Sharing the field among bonds: the XYZ model in a field on the complete bipartite graph of 2 + 3 sites

Each site has a spin ½ with Pauli matrices X, Y, Z, and a string is a product of these. Enclose the lowest eigenvalue E₀ of
  (a) H = 2X₁X₃ − Z₁Z₃ − 5X₁X₄ − Y₁Y₄ + Z₁Z₄ + 4X₁X₅ − Y₁Y₅ + 2X₂X₃ − Z₂Z₃ − 5X₂X₄ − Y₂Y₄ + Z₂Z₄ + 4X₂X₅ − Y₂Y₅ − 8Z₁ − 8Z₂ − 6Z₃ − 8Z₄ − Z₅
  (b) H = −7X₁X₃ + Y₁Y₃ + 2Z₁Z₃ − 7X₁X₄ + Y₁Y₄ + 2Z₁Z₄ − 7X₁X₅ + Y₁Y₅ + 2Z₁Z₅ − 7X₂X₃ + Y₂Y₃ + 2Z₂Z₃ − 7X₂X₄ + Y₂Y₄ + 2Z₂Z₄ − 7X₂X₅ + Y₂Y₅ + 2Z₂Z₅ − 9Z₁ − 9Z₂ − 6Z₃ − 6Z₄ − 6Z₅
  (c) H = −7X₁X₃ − Y₁Y₃ + Z₁Z₃ − 7X₁X₄ − Y₁Y₄ + Z₁Z₄ − 7X₁X₅ − Y₁Y₅ + Z₁Z₅ − 7X₂X₃ − Y₂Y₃ + Z₂Z₃ − 7X₂X₄ − Y₂Y₄ + Z₂Z₄ − 7X₂X₅ − Y₂Y₅ + Z₂Z₅ − 12Z₁ − 12Z₂ − 8Z₃ − 8Z₄ − 8Z₅
  (d) H = −4X₁X₃ − Y₁Y₃ + 2X₁X₄ + 2Z₁Z₄ + 2X₁X₅ + 2Z₁Z₅ − 4X₂X₃ − 2Y₂Y₃ + 2Z₂Z₃ + 2X₂X₄ + 2Z₂Z₄ + 2X₂X₅ + 2Z₂Z₅ − 8Z₁ − Z₂ − 3Z₃ − 8Z₄ − 8Z₅

Bounds are rounded outwards (lower ones down, upper ones up). Percentages come from the rounded numbers as printed.

(a) Giving each term its own lowest eigenvalue, E₀ ≥ −61. On one bond, ZZ = q = ±1 is conserved, so YY = −qXX and the second Z is q times the first. That leaves two anticommuting strings, so xXX + yYY + zZZ with fields −b and −b′ has the lowest level qz − √((x − qy)² + (b + qb′)²), listed below for q = 1 and then −1. Each site's field may be divided among its bonds so as to raise the total. Split H into the left sides of
  2X₁X₃ − Z₁Z₃ + (1/2)Z₁ − 3Z₃ ≥ min(−1 − √(2² + (5/2)²), 1 − √(2² + (7/2)²)) = −1 − √41/2
  −5X₁X₄ − Y₁Y₄ + Z₁Z₄ − 3Z₁ − 4Z₄ ≥ min(1 − √(4² + 7²), −1 − √(6² + 1²)) = −1 − √37
  4X₁X₅ − Y₁Y₅ − (11/2)Z₁ − (1/2)Z₅ ≥ min(−√(5² + 6²), −√(3² + 5²)) = −√61
  2X₂X₃ − Z₂Z₃ + (1/2)Z₂ − 3Z₃ ≥ −1 − √41/2
  −5X₂X₄ − Y₂Y₄ + Z₂Z₄ − 3Z₂ − 4Z₄ ≥ −1 − √37
  4X₂X₅ − Y₂Y₅ − (11/2)Z₂ − (1/2)Z₅ ≥ −√61
So E₀ ≥ −4 − 2√37 − √41 − 2√61 ≥ −38.1892.

For an upper bound, take these blocks side by side (unnormalized, with Z = 1 on ↑):
  3|↑↑⟩ + 2|↑↓⟩ − |↓↑⟩ − |↓↓⟩ on sites 1 and 5, with ⟨X₁⟩ = ⟨X₁X₅⟩ = −2/3, ⟨Y₁⟩ = ⟨Y₅⟩ = 0, ⟨Z₁⟩ = 11/15, ⟨X₅⟩ = 14/15, ⟨Z₅⟩ = 1/3, ⟨Y₁Y₅⟩ = 2/15
  5|↑↑⟩ − 2|↑↓⟩ − 2|↓↑⟩ + |↓↓⟩ on sites 2 and 4, with ⟨X₂⟩ = ⟨X₄⟩ = −12/17, ⟨Y₂⟩ = ⟨Y₄⟩ = 0, ⟨Z₂⟩ = ⟨Z₄⟩ = 12/17, ⟨X₂X₄⟩ = ⟨Z₂Z₄⟩ = 9/17, ⟨Y₂Y₄⟩ = −1/17
  5|↑⟩ + |↓⟩ on site 3, with ⟨X₃⟩ = 5/13, ⟨Z₃⟩ = 12/13
A term's mean is the product of its parts' means in the blocks. This gives ⟨H⟩ = 2·(−2/3)·(5/13) − (11/15)·(12/13) − 5·(−2/3)·(−12/17) + (11/15)·(12/17) + 4·(−2/3) − 2/15 + 2·(−12/17)·(5/13) − (12/17)·(12/13) − 5·(9/17) + 1/17 + 9/17 + 4·(−12/17)·(14/15) − 8·(11/15) − 8·(12/17) − 6·(12/13) − 8·(12/17) − 1/3 ≤ −34.7463.

Hence −38.1892 ≤ E₀ ≤ −34.7463, a gap of 9.9% of the trial energy's depth below the spectrum's mean (at 0). Numerically (uncertified) E₀ ≈ −36.0016, so the lower bound has 64% of the slack.

(b) Term by term, E₀ ≥ −96. Split H into the left sides of
  −7X₁X₃ + Y₁Y₃ + 2Z₁Z₃ − 3Z₁ − 3Z₃ ≥ min(2 − √(8² + 6²), −2 − √(6² + 0²)) = −8
  −7X₁X₄ + Y₁Y₄ + 2Z₁Z₄ − 3Z₁ − 3Z₄ ≥ −8
  −7X₁X₅ + Y₁Y₅ + 2Z₁Z₅ − 3Z₁ − 3Z₅ ≥ −8
  −7X₂X₃ + Y₂Y₃ + 2Z₂Z₃ − 3Z₂ − 3Z₃ ≥ −8
  −7X₂X₄ + Y₂Y₄ + 2Z₂Z₄ − 3Z₂ − 3Z₄ ≥ −8
  −7X₂X₅ + Y₂Y₅ + 2Z₂Z₅ − 3Z₂ − 3Z₅ ≥ −8
So E₀ ≥ −48.

Both values of q tie on every bond, as these fields are tuned to make a product state exact. With ⟨Z⟩ = 1/3 and ⟨X⟩ = 2√2/3 on every site, ⟨H⟩ = −42·(8/9) + 12·(1/9) − 36·(1/3) = −48. The bounds meet, so E₀ = −48.

(c) Term by term, E₀ ≥ −102. Split H into the left sides of
  −7X₁X₃ − Y₁Y₃ + Z₁Z₃ − 4Z₁ − 4Z₃ ≥ min(1 − √(6² + 8²), −1 − √(8² + 0²)) = −9
  −7X₁X₄ − Y₁Y₄ + Z₁Z₄ − 4Z₁ − 4Z₄ ≥ −9
  −7X₁X₅ − Y₁Y₅ + Z₁Z₅ − 4Z₁ − 4Z₅ ≥ −9
  −7X₂X₃ − Y₂Y₃ + Z₂Z₃ − 4Z₂ − 4Z₃ ≥ −9
  −7X₂X₄ − Y₂Y₄ + Z₂Z₄ − 4Z₂ − 4Z₄ ≥ −9
  −7X₂X₅ − Y₂Y₅ + Z₂Z₅ − 4Z₂ − 4Z₅ ≥ −9
So E₀ ≥ −54.

With ⟨Z⟩ = 1/2 and ⟨X⟩ = √3/2 on every site, ⟨H⟩ = −42·(3/4) + 6·(1/4) − 48·(1/2) = −54. The bounds meet, so E₀ = −54.

(d) Term by term, E₀ ≥ −57. Split H into the left sides of
  −4X₁X₃ − Y₁Y₃ − 3Z₁ − (3/2)Z₃ ≥ min(−√(3² + (9/2)²), −√(5² + (3/2)²)) = −3√13/2
  2X₁X₄ + 2Z₁Z₄ − (5/2)Z₁ − (7/2)Z₄ ≥ min(2 − √(2² + 6²), −2 − √(2² + 1²)) = 2 − 2√10
  2X₁X₅ + 2Z₁Z₅ − (5/2)Z₁ − (7/2)Z₅ ≥ 2 − 2√10
  −4X₂X₃ − 2Y₂Y₃ + 2Z₂Z₃ + 3Z₂ − (3/2)Z₃ ≥ min(2 − √(2² + (3/2)²), −2 − √(6² + (9/2)²)) = −19/2
  2X₂X₄ + 2Z₂Z₄ − 2Z₂ − (9/2)Z₄ ≥ min(2 − √(2² + (13/2)²), −2 − √(2² + (5/2)²)) = −2 − √41/2
  2X₂X₅ + 2Z₂Z₅ − 2Z₂ − (9/2)Z₅ ≥ −2 − √41/2
So E₀ ≥ −19/2 − 4√10 − 3√13/2 − √41 ≥ −33.9606.

For an upper bound, start from the state with Z₁ = X₂X₃ = Z₄ = Z₅ = 1, Z₂Z₃ = −1. With c = cos θ and s = sin θ, U = exp(iθG/2) has U†PU = cP + i·sPG if P anticommutes with G. Apply U in turn for
  G = X₂Y₃, c₁ = 21/29, s₁ = 20/29
  G = Y₁X₃, c₂ = 12/13, s₂ = −5/13
  G = X₂Y₄, c₃ = 24/25, s₃ = 7/25
  G = X₂Y₅, c₄ = 24/25, s₄ = 7/25
Only products of the fixed strings have nonzero means in the starting state, so ⟨X₁X₃⟩ = −s₂ = 5/13, ⟨Y₁Y₃⟩ = s₁s₂ = −100/377, ⟨X₁X₄⟩ = c₁s₂s₃ = −147/1885, ⟨Z₁Z₄⟩ = c₂c₃ = 288/325, ⟨X₁X₅⟩ = c₁s₂s₄ = −147/1885, ⟨Z₁Z₅⟩ = c₂c₄ = 288/325, ⟨X₂X₃⟩ = c₁ = 21/29, ⟨Y₂Y₃⟩ = c₁c₂c₃c₄ = 145152/235625, ⟨Z₂Z₃⟩ = −c₂c₃c₄ = −6912/8125, ⟨X₂X₄⟩ = −s₃ = −7/25, ⟨Z₂Z₄⟩ = −s₁c₄ = −96/145, ⟨X₂X₅⟩ = −s₄ = −7/25, ⟨Z₂Z₅⟩ = −s₁c₃ = −96/145, ⟨Z₁⟩ = c₂ = 12/13, ⟨Z₂⟩ = −s₁c₃c₄ = −2304/3625, ⟨Z₃⟩ = s₁c₂ = 240/377, ⟨Z₄⟩ = c₃ = 24/25, ⟨Z₅⟩ = c₄ = 24/25. This gives ⟨H⟩ = −4·(5/13) + 100/377 + 2·(−147/1885) + 2·(288/325) + 2·(−147/1885) + 2·(288/325) − 4·(21/29) − 2·(145152/235625) + 2·(−6912/8125) + 2·(−7/25) + 2·(−96/145) + 2·(−7/25) + 2·(−96/145) − 8·(12/13) + 2304/3625 − 3·(240/377) − 8·(24/25) − 8·(24/25) ≤ −31.6576.

Hence −33.9606 ≤ E₀ ≤ −31.6576, a gap of 7.3% of the trial energy's depth below the spectrum's mean (at 0). Numerically E₀ ≈ −32.0572, so the lower bound has 83% of the slack.